Eight quantum particles joined as a tree with six leaves: bounds from springs

Eight distinguishable particles of mass 1 move in the two-dimensional continuum at zero total momentum. They are bonded along 12, 13, 14, 25, 26, 27, 28, and H = Σpᵢ²/2mᵢ + Σ_bonds v(r), with ħ = 1. Bound the ground-state energy E for v = −1/r and v = r^(3/2).

Bounds are rounded outwards (lower ones down, upper ones up), and the constants in their formulas in the safe direction. Percentages come from the printed numbers.

If the kinetic energy is at least Σap², with each p conjugate to its bond, then E is at least the sum of the lowest levels e(a) of ap² + v. The naive split divides each particle's 1/2m equally among its bonds. Any springs kr²/2 on the bonds give a split that wastes nothing: if their ground state has ⟨r²⟩ = D on a bond, then a = kD²/2 and p = Σₗ⟨rₗ·r⟩pₗ/⟨r²⟩ (optimized Hall–Post). In the tables D, a and e are rounded down in turn, and sums count each bond of a row. For k = 1 the normal modes' z = ω² solve (z − 1)⁴(z³ − 10z² + 25z − 8) = 0, and are 0.3738, 1, 1, 1, 1, 3.485, 6.141, so Σω = ΣD ≈ 8.956.
bonds | naive a | D | a
12 | 1/6 + 1/10 = 4/15 | 1.159828 | 0.672600
13, 14 | 1/6 + 1/2 = 2/3 | 1.324641 | 0.877336
25, 26, 27, 28 | 1/10 + 1/2 = 3/5 | 1.286808 | 0.827937

For v = −1/r, scaling gives e(a) = −1/a. The best springs obey k ∝ 1/D^(3/2), solved by iteration (0.07 s) and rounded.
bond | naive e | e at k = 1 | tuned k | D | a | e
12 | −3.7500 | −1.4868 | 1 | 1.2053 | 0.7263 | −1.3769
13 (×2) | −1.5000 | −1.1399 | 0.61 | 1.6782 | 0.8589 | −1.1643
25 (×4) | −1.6667 | −1.2079 | 0.69 | 1.5422 | 0.8205 | −1.2188
Summing over bonds gives E ≥ −13.4168 (naive), −8.5982 (k = 1) and −8.5807 (tuned k). Parabolas α + 0.326 kr²/2 that touch v lie above it, so envelope theory gives Σα + Σω ≤ −6.4324 + 7.5093 × √0.326, and E ≤ −2.1448. A Gaussian with variances sD has ⟨H⟩ ≤ 1.8774/s − 7.1134/√s, so E ≤ −6.7381 at s = 0.279. Write it as exp(−ρ²/4s). Any function of this hyperradius ρ sees at most −0.53640∇² − 25.159/ρ in 14 dimensions, the operator that reproduces those terms, so E ≤ −6.9825. On a tree, a product of two-body ground states has no cross terms, so E ≤ 7 e(1) ≤ −7.0000.
Thus −8.5807 ≤ E ≤ −7.0000. Relative to the best upper bound, the three splits fall short by 92%, 23% and 23%, and the envelope misses by 69%. Tuning the springs closes 1% of the gap left at k = 1.

For v = r^(3/2), scaling gives e(a) ≥ 1.88446 a^(3/7). The best springs obey k ∝ 1/D^(1/4), solved by iteration (0.06 s) and rounded.
bond | naive e | e at k = 1 | tuned k | D | a | e
12 | 1.069 | 1.589894 | 1 | 1.163677 | 0.677072 | 1.594416
13 (×2) | 1.583 | 1.781679 | 0.96 | 1.350876 | 0.875935 | 1.780459
25 (×4) | 1.513 | 1.737972 | 0.97 | 1.306107 | 0.827369 | 1.737461
Summing over bonds gives E ≥ 10.287 (naive), 12.105140 (k = 1) and 12.105178 (tuned k). Parabolas α + 1.53 kr²/2 that touch v lie above it, so envelope theory gives Σα + Σω ≤ 1.801 + 8.826 × √1.53, and E ≤ 12.719. A Gaussian with variances sD has ⟨H⟩ ≤ 2.20627/s + 13.1591 s^(3/4), so E ≤ 12.1178 at s = 0.425. Functions of its hyperradius see at most −0.630363∇² + 1.84236 ρ^(3/2) in 14 dimensions, so E ≤ 12.1150. On a tree, a product of two-body ground states has no cross terms, so E ≤ 7 e(1) ≤ 13.1913, as e(1) ≤ 1.88447.
Thus 12.105178 ≤ E ≤ 12.1150. Relative to the best upper bound, the three splits fall short by 15%, 0.081% and 0.081%, and the envelope misses by 5.0%. Tuning the springs closes under 1% of the gap left at k = 1.